Casimir bounds for Cu₉ as a strip of 7 edge-sharing triangles

All 9 sites are Cu²⁺ (s = 1/2). H = Σ J Sᵢ·Sⱼ over 15 bonds (model values, cm⁻¹):
J = 100 on 1–3, 2–4, 6–8, 7–9
J = 10 on 2–3, 3–4, 4–5, 5–6, 6–7, 7–8
J = −10 on 1–2, 3–5, 4–6, 5–7, 8–9
Bound E₀, the lowest of its 512 energies, by splitting H into solvable pieces.

Bounds are rounded outwards (lower ones down, upper ones up). Gaps, the slack and its shares come from the printed numbers.

If H is a sum of pieces, E₀ is at least the sum of their lowest eigenvalues. S(A) sums the spins on the sites A, so S(A)² = Σ s(s+1) + 2Σ Sᵢ·Sⱼ. Two such spins of sizes a and b, coupled to c (written a ⊗ b → c), have S(A)·S(B) = [c(c+1) − a(a+1) − b(b+1)]/2. Images are under (1 9)(2 8)(3 7)(4 6).

Minimizing each bond, E₀ ≥ −5×10×(1/2)×(1/2) − 4×100×(1/2)×(1/2 + 1) − 6×10×(1/2)×(1/2 + 1) = −357.5. That would need S₃·S(1,2,4) = −3×0.75 = −2.25, below its minimum −1.25.

A star is a site with some of its neighbours. A linear program shares the couplings among stars:
  10 S₄·S(2,3,5) ≥ −10×(1/2)×(3/2 + 1) = −12.5; likewise S₆·S(5,7,8)
  10 S₂·S(3,4) ≥ −10×(1/2)×(1 + 1) = −10; likewise S₈·S(6,7)
  −10 S₁·S₂ ≥ −10×(1/2)×(1/2) = −2.5; likewise S₈·S₉
  100 S₁·S₃ ≥ −100×(1/2)×(1/2 + 1) = −75; likewise S₇·S₉
  80 S₂·S₄ ≥ −80×(1/2)×(1/2 + 1) = −60; likewise S₆·S₈
  −10 S₃·S₅ ≥ −10×(1/2)×(1/2) = −2.5; likewise S₅·S₇
  −10 S₄·S₆ ≥ −10×(1/2)×(1/2) = −2.5
Pairs in several pieces get their full J: 80 + 2×10 = 100 on 2–4 (and pairs equivalent by symmetry). So E₀ ≥ −2×12.5 − 2×10 − 2×2.5 − 2×75 − 2×60 − 2×2.5 − 2.5 = −327.5. No weights do better: ⟨Sᵢ·Sⱼ⟩ = 0.25 on 1–2, 3–5, 4–6, 5–7, 8–9; −0.75 on 1–3, 2–4, 6–8, 7–9; −0.25 on 2–3, 3–4, 4–5, 5–6, 6–7, 7–8 obeys all such inequalities at this energy. But it makes S(2,3,4)² = 2.25 + 2×(−2×0.25 − 0.75) = −0.25, below its minimum 0.75.

Adding triangles:
  5 S(2,3,4)² ≥ 5×(1/2)×(3/2) = 3.75; likewise S(6,7,8)²
  10 S₄·S(2,5) ≥ −10×(1/2)×(1 + 1) = −10; likewise S₆·S(5,8)
  −10 S₁·S₂ ≥ −10×(1/2)×(1/2) = −2.5; likewise S₈·S₉
  100 S₁·S₃ ≥ −100×(1/2)×(1/2 + 1) = −75; likewise S₇·S₉
  80 S₂·S₄ ≥ −80×(1/2)×(1/2 + 1) = −60; likewise S₆·S₈
  −10 S₃·S₅ ≥ −10×(1/2)×(1/2) = −2.5; likewise S₅·S₇
  −10 S₄·S₆ ≥ −10×(1/2)×(1/2) = −2.5
Pairs in several pieces get their full J: 80 + 2×10 = 100 on 2–4 (and pairs equivalent by symmetry). Subtract the squares' s(s+1) terms, 30×0.75 = 22.5. So E₀ ≥ 2×3.75 − 2×10 − 2×2.5 − 2×75 − 2×60 − 2×2.5 − 2.5 − 22.5 = −317.5. Bicliques such as S(1,4)·S(2,3) gain nothing.

S(A)², S(B)² and S(A)·S(B) commute, so mixed pieces are solvable too, bonded or not:
  −10 S₂·S(1,3) + 2.5 S(1,3)² is least at 1/2 ⊗ 1 → 3/2: −10×0.5 + 2.5×2 = 0 [2 images]
  10 S(2,3,4)² ≥ 10×(1/2)×(3/2) = 7.5; likewise S(6,7,8)²
  −10 S₃·S(4,5) + 2.5 S(4,5)² is least at 1/2 ⊗ 1 → 3/2: −10×0.5 + 2.5×2 = 0 [2 images]
  5 S₄·S(2,5) ≥ −5×(1/2)×(1 + 1) = −5; likewise S₆·S(5,8)
  95 S₁·S₃ ≥ −95×(1/2)×(1/2 + 1) = −71.25; likewise S₇·S₉
  75 S₂·S₄ ≥ −75×(1/2)×(1/2 + 1) = −56.25; likewise S₆·S₈
  −10 S₄·S₆ ≥ −10×(1/2)×(1/2) = −2.5
Pairs in several pieces get their full J: 95 + 5 = 100 on 1–3; 20 − 10 = 10 on 2–3, 3–4; 75 + 20 + 5 = 100 on 2–4; 2×5 = 10 on 4–5 (and pairs equivalent by symmetry). Subtract the squares' s(s+1) terms, 80×0.75 = 60. So E₀ ≥ 2×7.5 − 2×5 − 2×71.25 − 2×56.25 − 2.5 − 60 = −312.5.

Any state's mean energy bounds E₀ from above. A collinear state with 3, 4, 6, 7 down frustrates 3–4, 3–5, 5–7, 6–7 and gives −4×25 − 7×2.5 + 4×2.5 = −107.5. In a coupled state Sᵢ acts as gᵢS(A) (projection theorem), with g = 1 at first. Joining A to B adds the energy K times the product S(A)·S(B), where K = Σ J gᵢgⱼ over the bonds between them:
  S₁ with S₃, 1/2 ⊗ 1/2 → 0: product (0 − 0.75 − 0.75)/2 = −0.75, K = 100, energy −75.
  S₆ with S₈, 1/2 ⊗ 1/2 → 0: product (0 − 0.75 − 0.75)/2 = −0.75, K = 100, energy −75.
  S₇ with S₉, 1/2 ⊗ 1/2 → 0: product (0 − 0.75 − 0.75)/2 = −0.75, K = 100, energy −75.
  S₂ with S₄, 1/2 ⊗ 1/2 → 0: product (0 − 0.75 − 0.75)/2 = −0.75, K = 100, energy −75.
So E₀ ≤ −4×75 = −300, with S = 1/2 carried by S₅.

method | certified E₀ | relative gap to −301.018
15 bonds | ≥ −357.50 | 19%
+ 65 stars | ≥ −327.50 | 8.8%
+ 7 triangles | ≥ −317.50 | 5.5%
+ 6 bicliques | ≥ −317.50 | 5.5%
13 pieces as above | ≥ −312.50 | 3.8%
best mixed pieces found (0.2 s) | ≥ −311.51 | 3.5%
SDP, ⟨O†O⟩ ≥ 0 for O linear in the spins (20 moments, <0.1 s) | ≥ −332.88 | 11%
SDP, O quadratic (218 moments, 0.1 s) | ≥ −301.020 | <0.001%
collinear | ≤ −107.50 | 64%
coupled | ≤ −300.00 | 0.34%
diagonalization (blocks ≤ 48, <0.1 s) | −301.019 to −301.018 | 0

Uncertified ⟨Sᵢ·Sⱼ⟩, averaged over images, in the ground state (coupled state in brackets): 0.017 (0.000) on 1–2, −0.748 (−0.750) on 1–3, −0.018 (0.000) on 2–3, −0.747 (−0.750) on 2–4, 0.017 (0.000) on 3–4, 0.033 (0.000) on 3–5, −0.041 (0.000) on 4–5, 0.020 (0.000) on 4–6. The last split's slack, −301.018 + 312.5 = 11.482, divides among its pieces by how far their means in that state (from unrounded correlations) exceed their minima:
piece | mean | minimum | share with images
−10 S₃·S(4,5) + 2.5 S(4,5)² | 3.05 | 0 | 53%
−10 S₄·S₆ | −0.2 | −2.5 | 20%
5 S₄·S(2,5) | −3.94 | −5 | 18%
75 S₂·S₄ | −56.02 | −56.25 | 4%
95 S₁·S₃ | −71.06 | −71.25 | 3%
10 S(2,3,4)² | 7.546 | 7.5 | 1%
−10 S₂·S(1,3) + 2.5 S(1,3)² | 0.012 | 0 | <0.5%
Rounding makes the shares total 99%.

Diagonalization finds S = 1/2 for the ground state. It puts other total spins, led by 3/2, above −204.63, so at least 96.388 cm⁻¹ higher.